# A lower bound that keeps the on-site repulsion, by freezing one spin at a time: the out-of-plane π electrons of the molecule B=C=CN with its B–C2 bond stretched to 1.90 Å

The molecule C₂H₄BN (SMILES B=C=CN, with its heavy atoms numbered from the left), with its B–C2 bond stretched from 1.35 to 1.90 Å. Bond lengths in Å: C2–C3 1.33. We keep 4 electrons in 4 atom-centred combinations of RHF/cc-pVDZ orbitals, and freeze the other 24. They are 1 = p(B), 2 = px(C2), 3 = p(C3), 4 = p(N). Only the Coulomb integrals (pp|qq) are kept, and the mean field of the others is included in h.

H = Σ h_pq E_pq + ½ Σ (pq|rs) (E_pq E_rs − δ_qr E_ps), where E_pq = a†_p↑ a_q↑ + a†_p↓ a_q↓. It is defined by these rounded integrals, in units of 10 millihartree, with h_pq = h_qp and (pq|rs) = (qp|rs) = (rs|pq). Any others are zero.
h11 = −58, h22 = −114, h33 = −135, h44 = −156, h12 = −7, h13 = 1, h23 = −16, h24 = 2, h34 = −14
(11|11) = 48, (11|22) = 25, (11|33) = 16, (11|44) = 12, (22|22) = 61, (22|33) = 34, (22|44) = 21, (33|33) = 63, (33|44) = 33, (44|44) = 68

Proved bounds are rounded outwards, gaps and percentages come from the printed bounds, and a number after “at most” is rounded up. Means, estimates and other approximate numbers below are rounded one at a time, so a list of them can miss its exact total in the last digit, and one that shows as zero may just be small.

The aim is to bound the lowest energy E of 4 electrons from below, by an argument whose matrices have only one row for each orbital. Write n1 = E_11, T12 = E_12 + E_21 and so on, and |A|² = A†A.

## A trial state

For an upper bound use a Gutzwiller state ψ. Start from the determinant with these molecular orbitals, given as unnormalized combinations of orbitals 1 to 4:
two electrons in each of (−1, −3, 4, 20) and (4, 20, 15, 0)
Expand it in occupations of the original orbitals, and multiply each term by g_p for every doubly occupied p, with g = (0.7, 0.6, 0.8, 0.65).
Summing exactly over its 36 determinants gives, for the occupations and the main hops,
⟨n1⟩ ≈ 0.09, ⟨n2⟩ ≈ 1.12, ⟨n3⟩ ≈ 0.97, ⟨n4⟩ ≈ 1.82, ⟨T12⟩ ≈ 0.59, ⟨T23⟩ ≈ 1.65, ⟨T34⟩ ≈ 0.85
The one-electron part of H has the mean −591.40 and the repulsion 211.30, both rounded up, so E ≤ −380.10.

## Dropping the fluctuations

Measure the charges from round values near their means, δn = n − (0.1, 1.1, 1, 1.8), and let W = ½ Σ (pp|qq) δn_p δn_q, summed over all p and q. Then
H − W = −323.695 − 12.1 n1 − 3.1 n2 − 5.1 n3 − 10.3 n4 − 7 T12 + T13 − 16 T23 + 2 T24 − 14 T34
Call the matrix of this one-electron operator F. Its eigenvalues, rounded down and checked exactly, are −26.69, −15.52, −6.04 and 17.63. The Coulomb matrix (pp|qq) is positive definite, so dropping W and filling the lowest levels gives Onsager's bound, E ≥ −323.695 − 2·26.69 − 2·15.52 = −408.115.

That is about 28.02 below the upper bound, and ⟨W⟩ in ψ accounts for 15.20 of it, because hopping keeps the charges fluctuating:
⟨δn1²⟩ ≈ 0.08, ⟨δn2²⟩ ≈ 0.34, ⟨δn3²⟩ ≈ 0.37, ⟨δn4²⟩ ≈ 0.16

## How much on-site repulsion can be kept

The next argument can handle on-site terms ½ u_p δn_p², so take as much of them out of W as leaves the rest a sum of squares. Then Σ u_p c_p² can't exceed Σ (pp|qq) c_p c_q for any charges c that add up to zero. The tightest limits from moving one charge between two orbitals, along with the tightest for each orbital, are
u1 + u2 ≤ 59, u2 + u3 ≤ 56, u3 + u4 ≤ 65
W is smallest on a pattern of charges near c = (−1, 2, −2, 1), which gives the limit u1 + 4 u2 + 4 u3 + u4 ≤ 232.
Each unit of u_p gains about ½ ⟨δn_p²⟩, and the estimates here use unrounded values. Equal values can go up to about 23.1, for an estimated gain of 11.0. By this estimate, it is better to spend where the fluctuation is largest for its coefficient in these limits. Within the limits from every possible c, we maximize a weighted sum of the √(u_p + ū), where ū is the limit for equal values. We try weighting by the fluctuations, and then by how fast each u_p raises the next argument's bound, and keep the u with the higher bound. Tuning numerically gives
u = (11, 27, 16, 40), with an estimated gain of 11.2.
The δn add up to zero, so eliminate δn4 from W′ = W − ½ Σ u_p δn_p² and complete the square in each of the others in turn. The weights are about 21, 5.1 and 0.97, all positive, so W′ ≥ 0, and dropping it leaves a Hubbard model.

## Freezing one spin at a time

Let z_p = n_p − 1 and s_pσ = 2 a†_pσ a_pσ − 1, which is ±1. Then ½ u_p z_p² = Δ_p (1 + s_p↑ s_p↓), with Δ = u/4. Following Langer and Mattis, give half of this interaction to each spin. The up electrons then move in a potential ±Δ_p that the down electrons set:
K↑ = Σ M_pq (a†_p↑ a_q↑ − ½ δ_pq), with M_pq = f_pq + δ_pq Δ_p s_p↓,
and likewise for K↓. Off the diagonal, f = F. On it, f_pp = F_pp − u_p z̄_p − μ − v_p, where z̄ = z − δn is roughly the mean of z, and μ is a chemical potential, which is tuned, and usually puts zero between the filled and empty eigenvalues of f, or near a half-filled one. The terms v_p z_p are held back to cancel ones that the squares will produce, so v is adjusted to match those, both before and after the squares are rounded. Take
Δ = (2.75, 6.75, 4, 10)
z̄ = (−0.9, 0.1, 0, 0.8)
μ = −10
v = (1.9, −0.4, 0.8, −7.8)
Then f has the diagonal (5.9, 4.6, 4.1, −24.5). The constant gains tr F + Σ Δ + ½ Σ u z̄² + μ Σ z, and becomes −323.695 − 30.6 + 23.5 + 17.39 = −313.405. So
H ≥ K↑ + K↓ − 313.405 + 1.9 z1 − 0.4 z2 + 0.8 z3 − 7.8 z4

For two vectors χ and φ, let C = Σ χ_p a_p↑ and B = Σ (Mφ)_p a_p↑. The s_p↓ commute with every a_q↑, so B†B + BB† is just |Mφ|², and the terms with six fermion operators cancel between these two squares:
|wC + B|² + |wC† − B†|² = w² |χ|² + |Mφ|² + w ([C†, B] + [B†, C])
If the χ and φ run over dual bases, the commutators add up to 4K↑. Since s² = 1, |Mφ|² = φ·Qφ + 2 Σ Δ_p φ_p (fφ)_p s_p↓, where Q = f² + Δ². So, dividing by 4w and adding the two spins,
K↑ + K↓ ≥ −Σ (w |χ|² + φ·Qφ/w)/2 − Σ r_p z_p, with r_p = Δ_p Σ φ_p (fφ)_p/w,
where the unlabelled sums run over the basis, and each member has its own w > 0. Call the first sum the cost. The lower triangle of Q, rounded, is
1: 92
2: −90, 376
3: 122, −174, 486
4: −28, 184, 254, 900

## Choosing the basis

The simplest choice makes χ = φ each orbital in turn, with w = √Q_pp. The cost is then about 9.6 + 19.4 + 22.0 + 30.0 = 81.0, which would give about −394.4 if the terms in z still cancelled. That wastes the off-diagonal part of Q. Replacing the basis vector φ⁽ᵏ⁾ by φ⁽ᵏ⁾ − x φ⁽ʲ⁾, and χ⁽ʲ⁾ by χ⁽ʲ⁾ + x χ⁽ᵏ⁾, keeps the bases dual. To second order it is best at x = Q_jk/(w_j (w_j + w_k)), where it gains Q_jk²/(2 w_j w_k (w_j + w_k)). These are the pairs with a Q_jk that is not rounded to zero, or the twelve largest if there are more, worked out from the unrounded Q.

| j, k | x | estimated gain |
| --- | --- | --- |
| 1, 2 | −0.32 | 0.74 |
| 1, 3 | 0.40 | 1.11 |
| 1, 4 | −0.07 | 0.03 |
| 2, 3 | −0.22 | 0.86 |
| 2, 4 | 0.19 | 0.59 |
| 3, 4 | 0.22 | 0.93 |

No basis can bring the cost below the trace of √Q, which is about 75.8. That is reached when Σ w χχᵀ = √Q, so take the χ from completing squares in √Q, which to first order gives the x above. We choose the basis before the last adjustment of v, and so with a Q slightly different from the one shown. The dual vectors φ form a triangular matrix. Round it to one decimal, move entries below its diagonal by 0.1 where that lowers the cost, and drop those that gain almost nothing. The χ are then the exact duals of the φ, and are shown rounded. Each w is near √(φ·Qφ/|χ|²), and each cost (w |χ|² + φ·Qφ/w)/2 is rounded up.

| φ | χ | φ·Qφ | w | cost |
| --- | --- | --- | --- | --- |
| (1, 0, 0, 0) | (1, −0.3, 0.46, −0.11) | 92.4 | 8.4 | 11.02 |
| (0.3, 1, 0, 0) | (0, 1, −0.2, 0.22) | 330.3 | 17 | 18.97 |
| (−0.4, 0.2, 1, 0) | (0, 0, 1, 0.4) | 362.7 | 18 | 20.52 |
| (0.2, −0.3, −0.4, 1) | (0, 0, 0, 1) | 640.3 | 25 | 25.31 |

They give r ≈ (1.91, −0.38, 0.79, −7.80). Since |z_p| ≤ 1, what is left of Σ (v_p − r_p) z_p is at least −0.04. Hence
E ≥ −313.405 − 11.02 − 18.97 − 20.52 − 25.31 − 0.04 = −389.265
which closes 67% of the gap between Onsager's bound and the upper bound.

## Where the slack is

The lower bound is at most 9.17 below the upper bound. Evaluating each nonnegative part in ψ shows where that slack lies.

| part | slack |
| --- | --- |
| W′, the repulsion that was dropped | 4.00 |
| the squares of the first row | 1.41 |
| the squares of the second row | 0.47 |
| the squares of the third row | 0.54 |
| the squares of the fourth row | 2.66 |
| rounding, and the leftover terms in z | 0.07 |
| rounding of the total and of the rows above | 0.02 |

## Result

So, rounding outwards, −389.27 ≤ E ≤ −380.10 is proved for this Hamiltonian. The window is 9.17 wide (about 92 millihartree). Diagonalizing in floating point gives E ≈ −380.41, which isn't part of the proof.

# The same method for the π electrons of the molecule B=C=CN with its B–C2 bond stretched to 2.75 Å

The molecule C₂H₄BN (SMILES B=C=CN, with its heavy atoms numbered from the left), with its B–C2 bond stretched from 1.35 to 2.75 Å. Bond lengths in Å: C2–C3 1.33. We keep 4 electrons in 4 atom-centred combinations of RHF/cc-pVDZ orbitals, and freeze the other 24. They are 1 = p(B), 2 = p(C2), 3 = p(C3), 4 = p(N). Only the Coulomb integrals (pp|qq) are kept, and the mean field of the others is included in h.

H = Σ h_pq E_pq + ½ Σ (pq|rs) (E_pq E_rs − δ_qr E_ps), where E_pq = a†_p↑ a_q↑ + a†_p↓ a_q↓. It is defined by these rounded integrals, in units of 10 millihartree, with h_pq = h_qp and (pq|rs) = (qp|rs) = (rs|pq). Any others are zero.
h11 = −40, h22 = −120, h33 = −141, h44 = −162, h12 = −2, h13 = 1, h23 = −16, h24 = 2, h34 = −14
(11|11) = 48, (11|22) = 18, (11|33) = 13, (11|44) = 10, (22|22) = 60, (22|33) = 34, (22|44) = 21, (33|33) = 63, (33|44) = 33, (44|44) = 68

The aim is to bound the lowest energy E of 4 electrons from below, by an argument whose matrices have only one row for each orbital.

## A trial state

For an upper bound use a Gutzwiller state ψ. Start from the determinant with these molecular orbitals, given as unnormalized combinations of orbitals 1 to 4:
two electrons in each of (0, −1, 2, 10) and (0, 5, 3, 0)
Expand it in occupations of the original orbitals, and multiply each term by g_p for every doubly occupied p, with g = (1, 0.5, 0.9, 0.7).
Summing exactly over its 9 determinants gives, for the occupations and the main hops,
⟨n1⟩ ≈ 0.00, ⟨n2⟩ ≈ 1.18, ⟨n3⟩ ≈ 0.95, ⟨n4⟩ ≈ 1.88, ⟨T23⟩ ≈ 1.73, ⟨T34⟩ ≈ 0.72
The one-electron part of H has the mean −617.737 and the repulsion 215.152, both rounded up, so E ≤ −402.58.

## Dropping the fluctuations

Measure the charges from round values near their means, δn = n − (0, 1.2, 0.9, 1.9), and let W = ½ Σ (pp|qq) δn_p δn_q, summed over all p and q. Then
H − W = −332.485 − 11.7 n1 − 7.5 n2 − 12.3 n3 − 11.9 n4 − 2 T12 + T13 − 16 T23 + 2 T24 − 14 T34
Its eigenvalues, rounded down and checked exactly, are −31.35, −13.14, −10.7 and 11.77. The Coulomb matrix (pp|qq) is positive definite, so dropping W and filling the lowest levels gives Onsager's bound, E ≥ −332.485 − 2·31.35 − 2·13.14 = −421.465.

That is about 18.89 below the upper bound, and ⟨W⟩ in ψ accounts for 11.76 of it, because hopping keeps the charges fluctuating:
⟨δn1²⟩ ≈ 0.00, ⟨δn2²⟩ ≈ 0.32, ⟨δn3²⟩ ≈ 0.36, ⟨δn4²⟩ ≈ 0.11

## How much on-site repulsion can be kept

The next argument can handle on-site terms ½ u_p δn_p², so take as much of them out of W as leaves the rest a sum of squares. Then Σ u_p c_p² can't exceed Σ (pp|qq) c_p c_q for any charges c that add up to zero. The tightest limits from moving one charge between two orbitals, along with the tightest for each orbital, are
u1 + u2 ≤ 72, u2 + u3 ≤ 55, u3 + u4 ≤ 65
W is smallest on a pattern of charges near c = (1, −3, 3, −1), which gives the limit u1 + 9 u2 + 9 u3 + u4 ≤ 489.
Equal values can go up to about 24.2, for an estimated gain of 9.5. Tuning numerically gives
u = (0, 34, 13, 47), with an estimated gain of 10.4.
With these values, the rest of W is smallest on a pattern of charges near c = (1, −2, 3, −2), which gives the limit u1 + 4 u2 + 9 u3 + 4 u4 ≤ 457.
The δn add up to zero, so eliminate δn4 from W′ = W − ½ Σ u_p δn_p² and complete the square in each of the others in turn. The weights are about 25, 1.8 and 0.85, all positive, so W′ ≥ 0, and dropping it leaves a Hubbard model.

## Freezing one spin at a time

Take
Δ = (0, 8.5, 3.25, 11.75)
z̄ = (−1, 0.2, −0.1, 0.9)
μ = −13
v = (0, −1.4, 0.4, −9.5)
Then f has the diagonal (1.3, 0.1, 1.6, −31.7). The constant gains tr F + Σ Δ + ½ Σ u z̄² + μ Σ z, and becomes −332.485 − 43.4 + 23.5 + 19.78 = −332.605. So
H ≥ K↑ + K↓ − 332.605 − 1.4 z2 + 0.4 z3 − 9.5 z4

The lower triangle of Q, rounded, is
1: 7
2: −19, 336
3: 35, −57, 466
4: −18, 161, 389, 1343

## Choosing the basis

The simplest choice makes χ = φ each orbital in turn, with w = √Q_pp. The cost is then about 2.6 + 18.3 + 21.6 + 36.6 = 79.1, which would give about −411.7 if the terms in z still cancelled. That wastes the off-diagonal part of Q. These are the pairs with a Q_jk that is not rounded to zero, or the twelve largest if there are more, worked out from the unrounded Q.

| j, k | x | estimated gain |
| --- | --- | --- |
| 1, 2 | −0.35 | 0.18 |
| 1, 3 | 0.56 | 0.45 |
| 1, 4 | −0.18 | 0.04 |
| 2, 3 | −0.08 | 0.10 |
| 2, 4 | 0.16 | 0.35 |
| 3, 4 | 0.31 | 1.65 |

No basis can bring the cost below the trace of √Q, which is about 75.5. That is reached when Σ w χχᵀ = √Q, so take the χ from completing squares in √Q, which to first order gives the x above.

| φ | χ | φ·Qφ | w | cost |
| --- | --- | --- | --- | --- |
| (1, 0, 0, 0) | (1, −0.4, 1.14, −0.51) | 6.7 | 1.6 | 4.27 |
| (0.4, 1, 0, 0) | (0, 1, −0.1, 0.15) | 322.3 | 18 | 18.25 |
| (−1.1, 0.1, 1, 0) | (0, 0, 1, 0.5) | 393.5 | 18 | 22.19 |
| (1, −0.2, −0.5, 1) | (0, 0, 0, 1) | 951.1 | 31 | 30.85 |

They give r ≈ (0.000, −1.419, 0.357, −9.514). Since |z_p| ≤ 1, what is left of Σ (v_p − r_p) z_p is at least −0.08. Hence
E ≥ −332.605 − 4.27 − 18.25 − 22.19 − 30.85 − 0.08 = −408.245
which closes 70% of the gap between Onsager's bound and the upper bound.

## Where the slack is

The lower bound is at most 5.67 below the upper bound.

| part | slack |
| --- | --- |
| W′, the repulsion that was dropped | 1.40 |
| the squares of the first row | 0.23 |
| the squares of the second row | 0.38 |
| the squares of the third row | 0.36 |
| the squares of the fourth row | 3.16 |
| rounding, and the leftover terms in z | 0.12 |
| rounding of the total and of the rows above | 0.02 |

## Result

So, rounding outwards, −408.25 ≤ E ≤ −402.58 is proved for this Hamiltonian. The window is 5.67 wide (about 57 millihartree). Diagonalizing in floating point gives E ≈ −402.69, which isn't part of the proof.

# The same method for the π electrons of glyoxylic acid with its O1–C2 bond stretched to 1.35 Å

Glyoxylic acid (C₂H₂O₃, SMILES O=CC(=O)O, with its heavy atoms numbered from the left), with its O1–C2 bond stretched from 1.19 to 1.35 Å. Bond lengths in Å: C3–O4 1.20. We keep 6 electrons in 5 atom-centred combinations of RHF/6-31G* orbitals, and freeze the other 32. They are 1 = p(O1), 2 = p(C2), 3 = p(C3), 4 = p(O4), 5 = p(O5). Only the Coulomb integrals (pp|qq) are kept, and the mean field of the others is included in h.

H = Σ h_pq E_pq + ½ Σ (pq|rs) (E_pq E_rs − δ_qr E_ps), where E_pq = a†_p↑ a_q↑ + a†_p↓ a_q↓. It is defined by these rounded integrals, in units of 10 millihartree, with h_pq = h_qp and (pq|rs) = (qp|rs) = (rs|pq). Any others are zero.
h11 = −174, h22 = −167, h33 = −200, h44 = −196, h55 = −223, h12 = −13, h13 = 1, h15 = −1, h23 = −11, h24 = 1, h25 = 1, h34 = −18, h35 = −14, h45 = 2
(11|11) = 80, (11|22) = 35, (11|33) = 20, (11|44) = 14, (11|55) = 18, (22|22) = 63, (22|33) = 30, (22|44) = 21, (22|55) = 21, (33|33) = 66, (33|44) = 39, (33|55) = 35, (44|44) = 81, (44|55) = 23, (55|55) = 79

The aim is to bound the lowest energy E of 6 electrons from below, by an argument whose matrices have only one row for each orbital.

## A trial state

For an upper bound use a Gutzwiller state ψ. Start from the determinant with these molecular orbitals, given as unnormalized combinations of orbitals 1 to 5:
two electrons in each of (−1, 0, 9, −4, 50), (−3, 3, 21, 50, −1) and (50, 19, 4, −1, 0)
Expand it in occupations of the original orbitals, and multiply each term by g_p for every doubly occupied p, with g = (0.3, 0.95, 0.9, 0.5, 0.6).
Summing exactly over its 100 determinants gives, for the occupations and the main hops,
⟨n1⟩ ≈ 1.18, ⟨n2⟩ ≈ 0.81, ⟨n3⟩ ≈ 0.76, ⟨n4⟩ ≈ 1.39, ⟨n5⟩ ≈ 1.86, ⟨T12⟩ ≈ 1.64, ⟨T23⟩ ≈ 0.38, ⟨T34⟩ ≈ 1.62, ⟨T35⟩ ≈ 0.82
The one-electron part of H has the mean −1246.78 and the repulsion 445.00, both rounded up, so E ≤ −801.78.

## Dropping the fluctuations

Measure the charges from round values near their means, δn = n − (1.2, 0.8, 0.7, 1.4, 1.9), and let W = ½ Σ (pp|qq) δn_p δn_q, summed over all p and q. Then
H − W = −649.055 − 22.2 n1 − 15.8 n2 − 17.7 n3 − 18.5 n4 − 17.3 n5 − 13 T12 + T13 − T15 − 11 T23 + T24 + T25 − 18 T34 − 14 T35 + 2 T45
Its eigenvalues, rounded down and checked exactly, are −42.43, −31.2, −19.64, −8.43 and 10.18. The Coulomb matrix (pp|qq) is positive definite, so dropping W and filling the lowest levels gives Onsager's bound, E ≥ −649.055 − 2·42.43 − 2·31.2 − 2·19.64 = −835.595.

That is about 33.82 below the upper bound, and ⟨W⟩ in ψ accounts for 24.55 of it, because hopping keeps the charges fluctuating:
⟨δn1²⟩ ≈ 0.24, ⟨δn2²⟩ ≈ 0.26, ⟨δn3²⟩ ≈ 0.38, ⟨δn4²⟩ ≈ 0.31, ⟨δn5²⟩ ≈ 0.12

## How much on-site repulsion can be kept

The next argument can handle on-site terms ½ u_p δn_p², so take as much of them out of W as leaves the rest a sum of squares. Then Σ u_p c_p² can't exceed Σ (pp|qq) c_p c_q for any charges c that add up to zero. The tightest limits from moving one charge between two orbitals, along with the tightest for each orbital, are
u1 + u2 ≤ 73, u2 + u3 ≤ 69, u3 + u4 ≤ 69, u3 + u5 ≤ 75
W is smallest on a pattern of charges near c = (1, −2, 3, −1, −1), which gives the limit u1 + 4 u2 + 9 u3 + u4 + u5 ≤ 412.
Equal values can go up to about 25.7, for an estimated gain of 16.8. Tuning numerically gives
u = (36, 29, 12, 55, 55), with an estimated gain of 22.3.
With these values, the rest of W is smallest on a pattern of charges near c = (1, −1, 2, −2, 0), which gives the limit u1 + u2 + 4 u3 + 4 u4 ≤ 337.
The δn add up to zero, so eliminate δn5 from W′ = W − ½ Σ u_p δn_p² and complete the square in each of the others in turn. The weights are about 16, 1.8, 0.86 and 0.27, all positive, so W′ ≥ 0, and dropping it leaves a Hubbard model.

## Freezing one spin at a time

Take
Δ = (9, 7.25, 3, 13.75, 13.75)
z̄ = (0.2, −0.2, −0.3, 0.4, 0.9)
μ = −19
v = (−3.5, 2.1, 0.9, −6.6, −11.7)
Then f has the diagonal (−6.9, 6.9, 4, −14.9, −36.1). The constant gains tr F + Σ Δ + ½ Σ u z̄² + μ Σ z, and becomes −649.055 − 91.5 + 46.75 + 28.515 − 19 = −684.29. So
H ≥ K↑ + K↓ − 684.29 − 3.5 z1 + 2.1 z2 + 0.9 z3 − 6.6 z4 − 11.7 z5

The lower triangle of Q, rounded, is
1: 300
2: −12, 392
3: 154, −165, 667
4: −33, 192, 157, 740
5: 16, 140, 401, 151, 1694

## Choosing the basis

The simplest choice makes χ = φ each orbital in turn, with w = √Q_pp. The cost is then about 17.3 + 19.8 + 25.8 + 27.2 + 41.2 = 131.3, which would give about −815.6 if the terms in z still cancelled. That wastes the off-diagonal part of Q. These are the pairs with a Q_jk that is not rounded to zero, or the twelve largest if there are more, worked out from the unrounded Q.

| j, k | x | estimated gain |
| --- | --- | --- |
| 1, 2 | −0.02 | 0.01 |
| 1, 3 | 0.21 | 0.62 |
| 1, 4 | −0.04 | 0.03 |
| 1, 5 | 0.02 | 0.00 |
| 2, 3 | −0.18 | 0.58 |
| 2, 4 | 0.21 | 0.73 |
| 2, 5 | 0.12 | 0.20 |
| 3, 4 | 0.11 | 0.33 |
| 3, 5 | 0.23 | 1.13 |
| 4, 5 | 0.08 | 0.15 |

No basis can bring the cost below the trace of √Q, which is about 126.4. That is reached when Σ w χχᵀ = √Q, so take the χ from completing squares in √Q, which to first order gives the x above.

| φ | χ | φ·Qφ | w | cost |
| --- | --- | --- | --- | --- |
| (1, 0, 0, 0, 0) | (1, 0, 0.2, −0.06, −0.04) | 299.6 | 17 | 17.7 |
| (0, 1, 0, 0, 0) | (0, 1, −0.2, 0.26, 0.14) | 392 | 19 | 21.03 |
| (−0.2, 0.2, 1, 0, 0) | (0, 0, 1, 0.2, 0.3) | 568 | 22 | 25.34 |
| (0.1, −0.3, −0.2, 1, 0) | (0, 0, 0, 1, 0) | 595 | 24 | 24.4 |
| (0.1, −0.2, −0.3, 0, 1) | (0, 0, 0, 0, 1) | 1451 | 38 | 38.1 |

They give r ≈ (−3.51, 2.12, 0.91, −6.65, −11.65). Since |z_p| ≤ 1, what is left of Σ (v_p − r_p) z_p is at least −0.14. Hence
E ≥ −684.29 − 17.7 − 21.03 − 25.34 − 24.4 − 38.1 − 0.14 = −811
which closes 73% of the gap between Onsager's bound and the upper bound.

## Where the slack is

The lower bound is at most 9.22 below the upper bound.

| part | slack |
| --- | --- |
| W′, the repulsion that was dropped | 2.23 |
| the squares of the first row | 0.46 |
| the squares of the second row | 0.70 |
| the squares of the third row | 0.73 |
| the squares of the fourth row | 2.03 |
| the squares of the fifth row | 2.93 |
| rounding, and the leftover terms in z | 0.14 |

## Result

So −811.00 ≤ E ≤ −801.78 is proved for this Hamiltonian. The window is 9.22 wide (about 92 millihartree). Diagonalizing in floating point gives E ≈ −801.91, which isn't part of the proof.